The Jordan–Wigner solution of an XY model with three-spin terms on an open chain of four sites

Each site has a spin ½ with Pauli matrices X, Y, Z, and a string is a product of these. Enclose the lowest eigenvalue E₀ of
  (a) H = −X₁X₂ + X₂X₃ − X₃X₄ − Y₁Y₂ − 3Y₂Y₃ − Y₃Y₄ + X₁Z₂X₃ + X₂Z₃X₄
  (b) H = −2X₁X₂ − 2X₂X₃ − 2X₃X₄ − 2Y₁Y₂ − Y₂Y₃ − 2Y₃Y₄ + 2X₁Z₂X₃ + 2X₂Z₃X₄
  (c) H = −X₁X₂ − X₂X₃ − X₃X₄ − Y₁Y₂ − 2Y₂Y₃ − Y₃Y₄ − 3X₁Z₂X₃ − 3X₂Z₃X₄
  (d) H = −3X₁X₂ − 3X₂X₃ − 3X₃X₄ − 2Y₁Y₂ − 2Y₂Y₃ − 2Y₃Y₄ − X₁Z₂X₃ − X₂Z₃X₄

Bounds, including intermediate ones, are rounded outwards (lower ones down, upper ones up). Percentages come from the rounded numbers as printed.

(a) Let aⱼ = Z₁⋯Zⱼ₋₁Xⱼ and bⱼ = Z₁⋯Zⱼ₋₁Yⱼ, which all anticommute and square to 1. Then X₁X₂ = ia₂b₁, X₂X₃ = ia₃b₂, X₃X₄ = ia₄b₃, Y₁Y₂ = ia₁b₂, Y₂Y₃ = ia₂b₃, Y₃Y₄ = ia₃b₄, X₁Z₂X₃ = ia₃b₁, X₂Z₃X₄ = ia₄b₂. So H = Σ Mⱼₖ iaⱼbₖ. Rotating the a's and the b's separately makes M diagonal, so the levels are Σ ±ε over its singular values ε.

Here M = [[0, −1, 0, 0], [−1, 0, −3, 0], [1, 1, 0, −1], [0, 1, −1, 0]] and MMᵀ = [[1, 0, −1, −1], [0, 10, −1, 3], [−1, −1, 3, 1], [−1, 3, 1, 2]], with characteristic polynomial x⁴ − 16x³ + 58x² − 37x + 1. Its roots x = ε² give
  0.16 < ε < 0.17, where it goes from about 0.091 to −0.021
  0.87 < ε < 0.88, where it goes from about −0.39 to 0.059
  2.03 < ε < 2.04, where it goes from about 2.2 to −1.7
  3.32 < ε < 3.33, where it goes from about −26 to 26
The lowest level is at least −0.17 − 0.88 − 2.04 − 3.33 = −6.42 and at most −6.380.

So −6.420 ≤ E₀ ≤ −6.380, and the gap 2ε to the next level is at least 0.32. The term-by-term bound, −10, is 56% deeper than this lower bound.

(b) Here M = [[0, −2, 0, 0], [−2, 0, −1, 0], [2, −2, 0, −2], [0, 2, −2, 0]] and MMᵀ = [[4, 0, 4, −4], [0, 5, −4, 2], [4, −4, 12, −4], [−4, 2, −4, 8]], with characteristic polynomial x⁴ − 29x³ + 228x² − 576x + 256 = (x − 4)(x³ − 25x² + 128x − 64). Its roots x = ε² give
  0.74 < ε < 0.75, where x³ − 25x² + 128x − 64 goes from about −1.2 to 0.27
  2.51 < ε < 2.52, where it goes from about 0.19 to −3.2
  4.25 < ε < 4.26, where it goes from about −15 to 2.2
  ε² = 4, so ε = 2
The lowest level is at least −0.75 − 2 − 2.52 − 4.26 = −9.53 and at most −9.500.

So −9.530 ≤ E₀ ≤ −9.500, and the gap 2ε to the next level is at least 1.48. The term-by-term bound, −15, is 57% deeper than this lower bound.

(c) Here M = [[0, −1, 0, 0], [−1, 0, −2, 0], [−3, −1, 0, −1], [0, −3, −1, 0]] and MMᵀ = [[1, 0, 1, 3], [0, 5, 3, 2], [1, 3, 11, 3], [3, 2, 3, 10]], with characteristic polynomial x⁴ − 27x³ + 209x² − 459x + 1. Its roots x = ε² give
  0.04 < ε < 0.05, where it goes from about 0.27 to −0.15
  1.94 < ε < 1.95, where it goes from about −4.8 to 2.2
  2.81 < ε < 2.82, where it goes from about 2.5 to −11
  3.91 < ε < 3.92, where it goes from about −17 to 87
The lowest level is at least −0.05 − 1.95 − 2.82 − 3.92 = −8.74 and at most −8.700.

So −8.740 ≤ E₀ ≤ −8.700, and the gap 2ε to the next level is at least 0.08. The term-by-term bound, −13, is 49% deeper than this lower bound.

(d) Here M = [[0, −2, 0, 0], [−3, 0, −2, 0], [−1, −3, 0, −2], [0, −1, −3, 0]] and MMᵀ = [[4, 0, 6, 2], [0, 13, 3, 6], [6, 3, 14, 3], [2, 6, 3, 10]], with characteristic polynomial x⁴ − 41x³ + 506x² − 1945x + 1296. Its roots x = ε² give
  0.91 < ε < 0.92, where it goes from about 9.5 to −12
  2.34 < ε < 2.35, where it goes from about −15 to 11
  3.6 < ε < 3.61, where it goes from about 40 to −16
  4.65 < ε < 4.66, where it goes from about −80 to 193
The lowest level is at least −0.92 − 2.35 − 3.61 − 4.66 = −11.54 and at most −11.500.

So −11.540 ≤ E₀ ≤ −11.500, and the gap 2ε to the next level is at least 1.82. The term-by-term bound, −17, is 47% deeper than this lower bound.